# Superexchange as a rigorous lower bound: 5 electrons in 4 orbitals of the radical [CH]=C=S

The radical C₂HS (SMILES [CH]=C=S, with its heavy atoms numbered from the left). It lies along z. Bond lengths in Å: C1–C2 1.22; C2–S 1.63. We keep 5 electrons in 4 atom-centred combinations of ROHF/6-31G orbitals of the doublet, and freeze the other 24. They are 1 = py(C1), 2 = py(C2), 3 = py(S), 4 = px(S). Only the Coulomb integrals (pp|qq) and the larger exchange integrals (pq|pq) are kept, and the mean field of the others is included in h.

H = Σ h_pq E_pq + ½ Σ (pq|rs) (E_pq E_rs − δ_qr E_ps), where E_pq = a†_p↑ a_q↑ + a†_p↓ a_q↓. It is defined by these rounded integrals, in units of 10 millihartree, with h_pq = h_qp and (pq|rs) = (qp|rs) = (rs|pq). Any others are zero.
h11 = −123, h22 = −163, h33 = −176, h44 = −177, h12 = −18, h13 = 3, h23 = −11
(11|11) = 63, (11|22) = 35, (11|33) = 17, (11|44) = 18, (22|22) = 64, (22|33) = 28, (22|44) = 28, (33|33) = 49, (33|44) = 42, (44|44) = 46
(34|34) = 3

Proved bounds are rounded outwards, and the gaps between them come from the printed numbers. Means, estimates and other approximate numbers below are rounded one at a time, so a list of them can miss its exact total in the last digit, and one that shows as zero may just be small. The bounds and gains that are used to compare choices come from unrounded coefficients, so a proof with rounded ones can differ from them. Choices that are combined are tuned again together, so their gains do not simply add.

The aim is to bound the lowest energy E of 5 electrons from below, starting from the limit of weak hopping. Write n_p = E_pp, T_pq = E_pq + E_qp and S_p for the spin in orbital p, with numbers in place of subscripts, as in T12.

## Charges, spins and hops

An exchange integral K = (pq|pq) contributes −2K S_p·S_q − ½ K n_p n_q, and also moves a pair between the occupations (n_p, n_q) = (2, 0) and (0, 2) with the amplitude K. Adding K to the energy of each of those two makes that pair hopping a square. Dropping these squares leaves
H ≥ D − 18 T12 + 3 T13 − 11 T23 − 6 S3·S4,
where D depends only on the occupations. It is Σ h_pp n_p, plus (pp|pp) for each doubly occupied orbital, plus ((pp|qq) − ½ K) n_p n_q for each p < q, less K where they hold (2, 0) or (0, 2).

Writing the occupations of orbitals 1 to 4 in a row, D is lowest for 1112, where it is −517. If the hops t T_pq between two singly occupied orbitals lead to occupations that are higher by Δ and Δ′, second-order perturbation theory lowers their singlet by J ≈ 2t²/Δ + 2t²/Δ′. That is Anderson's superexchange, which is an estimate and not a bound.

| hop | t | rise in D | estimated J |
| --- | --- | --- | --- |
| T12 | −18 | 37 (to 2012), 20 (to 0212) | 49.91 |
| T13 | 3 | 58 (to 2102), 17 (to 0122) | 1.37 |
| T23 | −11 | 39 (to 1202), 15 (to 1022) | 22.34 |

## A trial state

H is small enough to diagonalize numerically, so we use the ground state to choose the total spin and up to six ways to pair the spins. Start from a spin state Φ with the occupations 1112, creating the electrons in the order of their orbitals. A bracket [pq] means that the spins of p and q are ↑↓ − ↓↑, and any other lone spin is up. Then mix in the hops, with amplitudes that are tuned between 0 and twice the estimate −t/Δ, and rounded:
Φ = 10[12] − 3[13]
X = 0.47 E12 + 0.7 E21 − 0.1 E13 + 0.26 E23 + 0.51 E32
ψ = (1 + X + X²/2) Φ
Summing exactly over its determinants gives, for the main couplings and hops,
⟨S1·S2⟩ ≈ −0.42, ⟨S2·S3⟩ ≈ −0.16
⟨T12⟩ ≈ 1.63, ⟨T23⟩ ≈ 0.82
The hops contribute −38.099 to its energy and the rest of H −507.706, both rounded up, so E ≤ −545.80.

## Completing the square on each hop

When orbitals p and q hold two electrons, T_pq connects only their singlet |s⟩ to |20⟩ and |02⟩, each with the amplitude √2. For any α, α′ > 0 take the vectors x = α|20⟩ + √2 t|s⟩ and y = α′|02⟩ + √2 t|s⟩. The nonnegative operator xx†/α + yy†/α′ is then that part of t T_pq, plus α|20⟩⟨20| + α′|02⟩⟨02| + J|s⟩⟨s|. When they hold one or three electrons, T_pq has the eigenvalues ±1, so t T_pq + |t| ≥ 0. Altogether,
t T_pq ≥ −F(n_p, n_q) − J |s⟩⟨s|, with J = 2t²/α + 2t²/α′,
where F(2, 0) = α, F(0, 2) = α′, F = |t| when n_p + n_q is odd, and F = 0 otherwise. On singly occupied orbitals |s⟩⟨s| = ¼ − S_p·S_q.

A larger α gives a smaller J, but it is taken from the energy of the ionic occupations, which mustn't sink below the rest. So α can be about Δ, less |t| for each other hop that the transfer leaves with an odd number of electrons, plus the spin energy that the transfer destroys. Occupations with two transfers limit the sum of two α, and at a fixed sum, Σ t²/α is least with each α in proportion to |t|. These values were tuned numerically, and each J is rounded up. To allow for rounding, the tuning for a proof keeps 1.5 millihartree to spare on all the occupations but those of Φ.

| hop | Σ of the sizes of the other hops at its ends | α | α′ | J |
| --- | --- | --- | --- | --- |
| T12 | 14 | 59 | 42 | 26.42 |
| T13 | 29 | 4.2 | 4.2 | 8.58 |
| T23 | 21 | 29 | 16 | 23.47 |

Now H is at least D − Σ F plus spin terms. These are −J/4 for each hop whose orbitals are both singly occupied, and the Heisenberg model
26.42 S1·S2 + 8.58 S1·S3 + 23.47 S2·S3 − 6 S3·S4

## Bounding the spins

In 1112 only orbitals 1, 2 and 3 have spins, so concentrate on the couplings among those, and bound each of the others by itself. Each S_p·S_q lies between −¾ and ¼, which gives about −43.85. But a spin can't satisfy all its couplings at once, so split the model into clusters and bound each whole. Three spins with the couplings a, b and c have their lowest doublet at −(a + b + c)/4 − ½ √(a² + b² + c² − ab − bc − ca), because adding (a + b + c)/4 leaves an operator whose square is constant on doublets.

- 26.42 S1·S2 + 8.58 S1·S3 + 23.47 S2·S3 has a, b, c = 26.42, 8.58, 23.47, so the lowest doublet is near −22.90 and the state with all spins up near 14.62. It is at least −22.9.

With −J/4 for each hop between lone spins, summed and rounded down, the spin terms in 1112 are at least −22.9 − 14.62 = −37.52.

## Checking the occupations

An empty or doubly occupied orbital has no spin, so it drops out of its clusters, and what is left of each is bounded in the same way, rounding down. What remains is a classical problem: to find the lowest total among the 16 ways to occupy the orbitals. The closest contenders are these.

| occupations | D − D(1112) | Σ F | spin terms, at least | total |
| --- | --- | --- | --- | --- |
| 1112 | 0 | 0 | −37.52 | −37.52 |
| 1121 | 3 | 14 | −26.43 | −37.43 |
| 0212 | 20 | 56 | 0 | −36 |
| 2012 | 37 | 73 | 0 | −36 |
| 2021 | 39 | 75 | 0 | −36 |

The other 11 have totals of at least −22.2. Hence E ≥ −517 − 37.52 = −554.52.

The lower bound is at most 8.72 below the upper bound. Evaluating each nonnegative part in ψ shows where that slack lies.

| part | slack |
| --- | --- |
| the squares for T12 | 0.31 |
| the squares for T13 | 1.75 |
| the squares for T23 | 3.21 |
| the squares for pair hopping | 0.08 |
| the bounds on the spin terms | 0.33 |
| occupations whose total isn't the lowest | 3.04 |

## Letting α depend on the other orbitals

A transfer can cost much less once other electrons have moved, and a single α has to respect the cheapest case. The least rise in D for each of the main hops between lone spins, first from 1112 and then from any occupations with one electron at each of its ends, is: T12, 20 and 20; T13, 17 and −12.5; T23, 15 and −15.5.

The other orbitals' occupations commute with T_pq, so its squares may depend on them. When they differ from those in 1112, use other values β and β′ in place of α and α′. The singlet then costs 2t²/β + 2t²/β′, and any excess over J, rounded up, becomes F(1, 1).

With everything optimized again and nothing rounded, the bound would be about −553.91 without any β. From there, using β for one hop would gain (computed, not proved): T12, 0.00; T13, 0.00; T23, 0.00. Doing it for all of these would gain 0.00. That is too little of the gap of 8.72 to be worth a second proof.

## Result

So −554.52 ≤ E ≤ −545.80 is proved for this Hamiltonian. The window is 8.72 wide (about 87 millihartree). Diagonalizing in floating point gives E ≈ −545.88, which isn't part of the proof.

# The same method for 5 electrons in 4 orbitals of the radical [CH]=C=S with its C2–S bond stretched to 2.10 Å

The radical C₂HS (SMILES [CH]=C=S, with its heavy atoms numbered from the left), with its C2–S bond stretched from 1.63 to 2.10 Å. It lies along z. Bond lengths in Å: C1–C2 1.22. We keep 5 electrons in 4 atom-centred combinations of ROHF/6-31G orbitals of the doublet, and freeze the other 24. They are 1 = py(C1), 2 = py(C2), 3 = px(S), 4 = py(S). Only the Coulomb integrals (pp|qq) and the larger exchange integrals (pq|pq) are kept, and the mean field of the others is included in h.

H = Σ h_pq E_pq + ½ Σ (pq|rs) (E_pq E_rs − δ_qr E_ps), where E_pq = a†_p↑ a_q↑ + a†_p↓ a_q↓. It is defined by these rounded integrals, in units of 10 millihartree, with h_pq = h_qp and (pq|rs) = (qp|rs) = (rs|pq). Any others are zero.
h11 = −117, h22 = −143, h33 = −169, h44 = −170, h12 = −18, h14 = 1, h24 = −5
(11|11) = 63, (11|22) = 35, (11|33) = 15, (11|44) = 15, (22|22) = 63, (22|33) = 23, (22|44) = 23, (33|33) = 47, (33|44) = 43, (44|44) = 49
(34|34) = 3

The aim is to bound the lowest energy E of 5 electrons from below, starting from the limit of weak hopping.

## Charges, spins and hops

An exchange integral K = (pq|pq) contributes −2K S_p·S_q − ½ K n_p n_q, and also moves a pair between the occupations (n_p, n_q) = (2, 0) and (0, 2) with the amplitude K. Adding K to the energy of each of those two makes that pair hopping a square. Dropping these squares leaves
H ≥ D − 18 T12 + T14 − 5 T24 − 6 S3·S4,
where D depends only on the occupations. It is Σ h_pp n_p, plus (pp|pp) for each doubly occupied orbital, plus ((pp|qq) − ½ K) n_p n_q for each p < q, less K where they hold (2, 0) or (0, 2).

Writing the occupations of orbitals 1 to 4 in a row, D is lowest for 1121, where it is −489.

| hop | t | rise in D | estimated J |
| --- | --- | --- | --- |
| T12 | −18 | 30 (to 2021), 26 (to 0221) | 46.52 |
| T14 | 1 | 57 (to 2120), 22 (to 0122) | 0.13 |
| T24 | −5 | 47 (to 1220), 16 (to 1022) | 4.19 |

## A trial state

H is small enough to diagonalize numerically, so we use the ground state to choose the total spin and up to six ways to pair the spins. Start from a spin state Φ with the occupations 1121, creating the electrons in the order of their orbitals. A bracket [pq] means that the spins of p and q are ↑↓ − ↓↑, and any other lone spin is up. Then mix in the hops, with amplitudes that are tuned between 0 and twice the estimate −t/Δ, and rounded:
Φ = [12]
X = 0.54 E12 + 0.59 E21 − 0.09 E41 + 0.15 E24 + 0.32 E42
ψ = (1 + X + X²/2) Φ
Summing exactly over its determinants gives, for the main couplings and hops,
⟨S1·S2⟩ ≈ −0.50
⟨T12⟩ ≈ 1.84, ⟨T24⟩ ≈ 0.25
The hops contribute −34.41 to its energy and the rest of H −479.87, both rounded up, so E ≤ −514.28.

## Completing the square on each hop

These values were tuned numerically, and each J is rounded up.

| hop | Σ of the sizes of the other hops at its ends | α | α′ | J |
| --- | --- | --- | --- | --- |
| T12 | 6 | 53 | 49 | 25.46 |
| T14 | 23 | 1.4 | 1.4 | 2.86 |
| T24 | 19 | 8.1 | 6.9 | 13.42 |

Now H is at least D − Σ F plus spin terms. These are −J/4 for each hop whose orbitals are both singly occupied, and the Heisenberg model
25.46 S1·S2 + 2.86 S1·S4 + 13.42 S2·S4 − 6 S3·S4

## Bounding the spins

In 1121 only orbitals 1, 2 and 4 have spins, so concentrate on the couplings among those, and bound each of the others by itself. Each S_p·S_q lies between −¾ and ¼, which gives about −31.31. But a spin can't satisfy all its couplings at once, so split the model into clusters and bound each whole.

- 25.46 S1·S2 + 2.86 S1·S4 + 13.42 S2·S4 has a, b, c = 25.46, 2.86, 13.42, so the lowest doublet is near −20.23 and the state with all spins up near 10.44. It is at least −20.23.

With −J/4 for each hop between lone spins, summed and rounded down, the spin terms in 1121 are at least −20.23 − 10.44 = −30.67.

## Checking the occupations

What remains is a classical problem: to find the lowest total among the 16 ways to occupy the orbitals. The closest contenders are these.

| occupations | D − D(1121) | Σ F | spin terms, at least | total |
| --- | --- | --- | --- | --- |
| 1121 | 0 | 0 | −30.67 | −30.67 |
| 1112 | 1 | 6 | −25.47 | −30.47 |
| 0221 | 26 | 55 | 0 | −29 |
| 2021 | 30 | 59 | 0 | −29 |
| 2012 | 31 | 59.9 | 0 | −28.9 |

The other 11 have totals of at least −23.4. Hence E ≥ −489 − 30.67 = −519.67.

The lower bound is at most 5.39 below the upper bound.

| part | slack |
| --- | --- |
| the squares for T12 | 0.04 |
| the squares for T14 | 0.82 |
| the squares for T24 | 2.84 |
| the squares for pair hopping | 0.01 |
| the bounds on the spin terms | 0.62 |
| occupations whose total isn't the lowest | 1.05 |
| rounding of the total and of the rows above | 0.01 |

## Letting α depend on the other orbitals

The least rise in D for each of the main hops between lone spins, first from 1121 and then from any occupations with one electron at each of its ends, is: T12, 26 and 26; T14, 22 and −16.5; T24, 16 and −22.5.

The other orbitals' occupations commute with T_pq, so its squares may depend on them. When they differ from those in 1121, use other values β and β′ in place of α and α′.

With everything optimized again and nothing rounded, the bound would be about −518.97 without any β. From there, using β for one hop would gain (computed, not proved): T12, 0.00; T14, 0.00; T24, 0.00. Doing it for all of these would gain 0.00. That is too little of the gap of 5.39 to be worth a second proof.

## Result

So −519.67 ≤ E ≤ −514.28 is proved for this Hamiltonian. The window is 5.39 wide (about 54 millihartree). Diagonalizing in floating point gives E ≈ −514.30, which isn't part of the proof.

# The same method for 4 electrons in 4 orbitals of the molecule FNN=C=S with its N2–N3 bond stretched to 2.85 Å

The molecule CHFN₂S (SMILES FNN=C=S, with its heavy atoms numbered from the left), with its N2–N3 bond stretched from 1.32 to 2.85 Å. Bond lengths in Å: N3–C 1.21; C–S 1.55. We keep 4 electrons in 4 atom-centred combinations of RHF/6-31G orbitals, and freeze the other 42. They are 1 = p(N2), 2 = p(N3), 3 = p(C), 4 = p(S). Only the Coulomb integrals (pp|qq) are kept, and the mean field of the others is included in h.

H = Σ h_pq E_pq + ½ Σ (pq|rs) (E_pq E_rs − δ_qr E_ps), where E_pq = a†_p↑ a_q↑ + a†_p↓ a_q↓. It is defined by these rounded integrals, in millihartree, with h_pq = h_qp and (pq|rs) = (qp|rs) = (rs|pq). Any others are zero.
h11 = −946, h22 = −1194, h33 = −1267, h44 = −1103, h12 = −30, h13 = 2, h14 = 6, h23 = −191, h24 = 36, h34 = −132
(11|11) = 679, (11|22) = 203, (11|33) = 139, (11|44) = 102, (22|22) = 727, (22|33) = 363, (22|44) = 183, (33|33) = 648, (33|44) = 290, (44|44) = 477

The aim is to bound the lowest energy E of 4 electrons from below, starting from the limit of weak hopping.

## Charges, spins and hops

H = D − 30 T12 + 2 T13 + 6 T14 − 191 T23 + 36 T24 − 132 T34,
where D depends only on the occupations. It is Σ h_pp n_p, plus (pp|pp) for each doubly occupied orbital, plus (pp|qq) n_p n_q for each p < q.

Writing the occupations of orbitals 1 to 4 in a row, D is lowest for 1111, where it is −3230.

| hop | t | rise in D | estimated J |
| --- | --- | --- | --- |
| T12 | −30 | 419 (to 2011), 581 (to 0211) | 7.4 |
| T13 | 2 | 513 (to 2101), 536 (to 0121) | 0.0 |
| T14 | 6 | 603 (to 2110), 349 (to 0112) | 0.3 |
| T23 | −191 | 394 (to 1201), 255 (to 1021) | 471.3 |
| T24 | 36 | 627 (to 1210), 211 (to 1012) | 16.4 |
| T34 | −132 | 411 (to 1120), 134 (to 1102) | 344.8 |

## A trial state

H is small enough to diagonalize numerically, so we use the ground state to choose the total spin and up to six ways to pair the spins. Start from a spin state Φ with the occupations 1111, creating the electrons in the order of their orbitals. A bracket [pq] means that the spins of p and q are ↑↓ − ↓↑. Then mix in the hops, with amplitudes that are tuned between 0 and twice the estimate −t/Δ, and rounded:
Φ = 5[14][23] − 3[12][34]
X = 0.07 E12 + 0.07 E21 − 0.02 E14 − 0.03 E41 + 0.44 E23 + 0.63 E32 − 0.11 E24 + 0.3 E34 + 0.57 E43
ψ = (1 + X + X²/2) Φ
Summing exactly over its determinants gives, for the main couplings and hops,
⟨S2·S3⟩ ≈ −0.38, ⟨S3·S4⟩ ≈ −0.22
⟨T23⟩ ≈ 1.47, ⟨T34⟩ ≈ 1.02
The hops contribute −423.4 to its energy and the rest of H −3124.7, both rounded up, so E ≤ −3548.1.

## Completing the square on each hop

These values were tuned numerically, and each J is rounded up.

| hop | Σ of the sizes of the other hops at its ends | α | α′ | J |
| --- | --- | --- | --- | --- |
| T12 | 235 | 124 | 97 | 33.1 |
| T13 | 359 | 48 | 48 | 0.4 |
| T14 | 200 | 27 | 21 | 6.1 |
| T23 | 200 | 586 | 447 | 287.8 |
| T24 | 359 | 666 | 249 | 14.4 |
| T34 | 235 | 486 | 264 | 203.8 |

Now H is at least D − Σ F plus spin terms. These are −J/4 for each hop whose orbitals are both singly occupied, and the Heisenberg model
33.1 S1·S2 + 0.4 S1·S3 + 6.1 S1·S4 + 287.8 S2·S3 + 14.4 S2·S4 + 203.8 S3·S4

## Bounding the spins

Each S_p·S_q lies between −¾ and ¼, which gives about −409.2. But a spin can't satisfy all its couplings at once, so split the model into clusters and bound each whole. The formula for three spins also gives the lowest singlet of four spins, with a, b, c = J12 + J34, J13 + J24, J14 + J23 in terms of their couplings. Every level of four spins that isn't a singlet appears among the four states with one spin down.

- 33.1 S1·S2 + 0.4 S1·S3 + 6.1 S1·S4 + 287.8 S2·S3 + 14.4 S2·S4 + 203.8 S3·S4 has a, b, c = 236.9, 14.8, 293.9, so the lowest singlet is near −264.1, the lowest state with one spin down near −243.0 and the state with all spins up near 136.4. It is at least −264.2.

With −J/4 for each hop between lone spins, summed and rounded down, the spin terms in 1111 are at least −264.2 − 136.4 = −400.6.

## Checking the occupations

What remains is a classical problem: to find the lowest total among the 19 ways to occupy the orbitals. The closest contenders are these.

| occupations | D − D(1111) | Σ F | spin terms, at least | total |
| --- | --- | --- | --- | --- |
| 1111 | 0 | 0 | −400.6 | −400.6 |
| 1102 | 134 | 499 | −33.2 | −398.2 |
| 1012 | 211 | 608 | −0.4 | −397.4 |
| 1021 | 255 | 647 | −6.2 | −398.2 |
| 1201 | 394 | 786 | −6.2 | −398.2 |
| 0202 | 572 | 968 | 0 | −396 |
| 1210 | 627 | 1025 | −0.4 | −398.4 |
| 2020 | 687 | 1084 | 0 | −397 |

The other 11 have totals of at least −343.2. Hence E ≥ −3230 − 400.6 = −3630.6.

The lower bound is at most 82.5 below the upper bound.

| part | slack |
| --- | --- |
| the squares for T23 | 9.7 |
| the squares for T34 | 14.9 |
| the squares for the weaker hops | 52.2 |
| the bounds on the spin terms | 0.6 |
| occupations whose total isn't the lowest | 5.0 |
| rounding of the total and of the rows above | 0.1 |

## Letting α depend on the other orbitals

The least rise in D for each of the main hops between lone spins, first from 1111 and then from any occupations with one electron at each of its ends, is: T12, 419 and 276; T13, 513 and 485; T14, 349 and 178; T23, 255 and 84; T24, 211 and 183; T34, 134 and −9.

The other orbitals' occupations commute with T_pq, so its squares may depend on them. When they differ from those in 1111, use other values β and β′ in place of α and α′.

With everything optimized again and nothing rounded, the bound would be about −3629.2 without any β. From there, using β for one hop would gain (computed, not proved): T12, 10.3; T13, 0.0; T14, 3.5; T23, 14.5; T24, 0.0; T34, 13.4. Doing it for all of these would gain 18.0. A hop can help with others though not alone, so start from all of them, and leave out each in turn, smallest gain first, if nine tenths of that total remains. Do it for T23 and T34.

| hop | α | α′ | J | β, β′ and F(1, 1) |
| --- | --- | --- | --- | --- |
| T12 | 284 | 392 | 11 | none |
| T13 | 76 | 76 | 0.3 | none |
| T14 | 127 | 66 | 1.7 | none |
| T23 | 573 | 434 | 295.5 | 275, 367, 168.7 |
| T24 | 648 | 232 | 15.2 | none |
| T34 | 546 | 269 | 193.4 | 289, 217, 87.8 |

The clusters become
- 11 S1·S2 + 0.3 S1·S3 + 1.7 S1·S4 + 295.5 S2·S3 + 15.2 S2·S4 + 193.4 S3·S4 has a, b, c = 204.4, 15.5, 297.2, so the lowest singlet is near −253.6, the lowest state with one spin down near −247.4 and the state with all spins up near 129.3. It is at least −253.6.

With −J/4 for each hop between lone spins, summed and rounded down, the spin terms in 1111 are at least −253.6 − 129.3 = −382.9.

| occupations | D − D(1111) | Σ F | spin terms, at least | total |
| --- | --- | --- | --- | --- |
| 1111 | 0 | 0 | −382.9 | −382.9 |
| 1102 | 134 | 504 | −11.1 | −381.1 |
| 1012 | 211 | 591 | −0.4 | −380.4 |
| 1021 | 255 | 634 | −1.8 | −380.8 |
| 0112 | 349 | 434.7 | −295.6 | −381.3 |
| 1201 | 394 | 773 | −1.8 | −380.8 |
| 1120 | 411 | 781 | −11.1 | −381.1 |
| 2011 | 419 | 606.8 | −193.5 | −381.3 |
| 1210 | 627 | 1007 | −0.4 | −380.4 |
| 2020 | 687 | 1067 | 0 | −380 |

The other 9 have totals of at least −378. Hence E ≥ −3230 − 382.9 = −3612.9.

The lower bound is at most 64.8 below the upper bound.

| part | slack |
| --- | --- |
| the squares for T23 | 10.6 |
| the squares for T34 | 13.2 |
| the squares for the weaker hops | 38.9 |
| the bounds on the spin terms | 0.1 |
| occupations whose total isn't the lowest | 1.9 |
| rounding of the total and of the rows above | 0.1 |

## Result

So −3612.9 ≤ E ≤ −3548.1 is proved for this Hamiltonian. The window is 64.8 millihartree wide. Diagonalizing in floating point gives E ≈ −3550.8, which isn't part of the proof.